Temple's bound with a proved gap for a 16-site piece of the square lattice in the Hubbard model

The sites, with one orbital each, lie on a square grid:

 1   2   3       4   5
 6   7   8   9  10  11
12  13          14  15
    16

The 20 nearest-neighbour bonds are 1–2–3, 4–5, 6–7–8–9–10–11, 12–13, 14–15, 1–6, 2–7, 3–8, 4–10, 5–11, 6–12, 7–13, 10–14, 11–15 and 13–16. The Hamiltonian is H = −t Σ hᵢⱼ + U Σ nᵢ↑nᵢ↓, where hᵢⱼ = Σσ (c†ᵢσ cⱼσ + h.c.) hops along a bond. Here t = 1 and U = 6, so energies are in units of t.

With three electrons and total spin 1/2, this finite lattice model has 1,360 multiplets, with energies E₀ ≤ E₁ ≤ …. We bound E₀ from both sides, using only products of the Hamiltonian with vectors.

Bounds are rounded outwards: lower ones (including Temple's ρ) down, and upper ones (the mean energies) up. Differences and percentages come from the printed numbers.

Temple's inequality says that a state with mean energy m and variance σ² gives E₀ ≥ m − σ²/(ρ − m), provided that m < ρ ≤ E₁. It follows from ⟨(H − E₀)(H − ρ)⟩ ≥ 0. A Ritz value for E₁ is an upper bound, so it can't serve as ρ. But the repulsion is positive, so no level Eⱼ falls as U grows, and at U = 0 all are known. The one-electron levels are ±2.7672, ±2.5243, ±1.6235, ±1.2437, ±1, ±0.7923, ±0.4002 and 0 (twice). Listing their occupations from the lowest up, the free doublets begin:

level | occupations | energy
E₀ | 21 | −8.0587
E₁ | 12 | −7.8158
E₂ | 201 | −7.1579
E₃–E₄ | 111 | −6.9150
E₅ | 2001 | −6.7781

The free E₁ gives ρ = −7.816, but at U = 6 the best trial state has m = −7.624285, which is above it. So start from E₂ ≥ −7.158 and raise U in steps, with the start and the steps planned from the numerical low spectrum up to the final U. Eⱼ ≥ x means that at most j levels lie below x, so finding i of them in a window under x leaves at most j − i below the window, there and at all larger U. Residuals verify each value to 10⁻⁴ (<0.01 s in all, without the planning).

U | known | eigenvalues found below that | conclusion
6 | E₂ ≥ −7.158 | −7.3100 | E₁ ≥ −7.311

So ρ = −7.311 is valid at U = 6. The trial states are Lanczos vectors grown from the free ground doublet, which has Σ⟨nᵢ↑nᵢ↓⟩ = 0.0053 + 0.0189 + 0.0041 + 2×0.0009 + 2×0.0005 + 0.0188 + 0.0628 + 0.0123 + 0.0025 + 0.0087 + 0.0028 + 0.0038 + 0.0097 + 0.0002 = 0.1527, and so m ≈ −8.0587 + 6×0.1527. The tridiagonal matrix begins with −7.14, 3.49, −0.85, −1.44, −0.23 on its diagonal and 2.16, 2.77, 2.69, 2.40 beside it. Lehmann's bound is Temple's for the vector of the same Krylov space that makes it highest. Widths are shares of the 0.482 that m gains in all.

Lanczos steps | m ≥ E₀ | σ² | ρ − m | Temple | width | Lehmann | width
0 | −7.142 | 4.66 | −0.169 | no bound | – | no bound | –
1 | −7.563 | 0.281 | 0.252 | −8.68 | 232% | −8.63 | 221%
2 | −7.609 | 0.0538 | 0.298 | −7.79 | 38% | −7.76 | 31%
3 | −7.62023 | 0.0123 | 0.30923 | −7.661 | 8.5% | −7.652 | 6.6%
4 | −7.622 | 0.00480 | 0.311 | −7.638 | 3.3% | −7.633 | 2.3%
6 | −7.6232 | 0.00169 | 0.3122 | −7.6287 | 1.1% | −7.6253 | 0.44%
8 | −7.62375 | 0.00103 | 0.31275 | −7.6271 | 0.70% | −7.62444 | 0.14%
10 | −7.62408 | 0.000522 | 0.31308 | −7.6258 | 0.36% | −7.62432 | 0.050%
12 | −7.624240 | 0.000162 | 0.313240 | −7.62476 | 0.11% | −7.624293 | 0.011%
15 | −7.624285 | 0.0000115 | 0.313285 | −7.624322 | 0.0077% | −7.624289 | 0.00083%

Taking E₀ ≈ −7.624285, after two steps the upper bound is off by 0.015 and Temple's by 0.17. The inequality allows the admixed states to sit at ρ, 0.313 above E₀, while their typical excitation energy σ²/(m − E₀) is 0.0538/0.015 ≈ 3.6. Temple's last bound is −7.624322, and Lehmann's best gives −7.624289 ≤ E₀ ≤ −7.624285. This doublet is nondegenerate, with the next at least 0.313285 higher.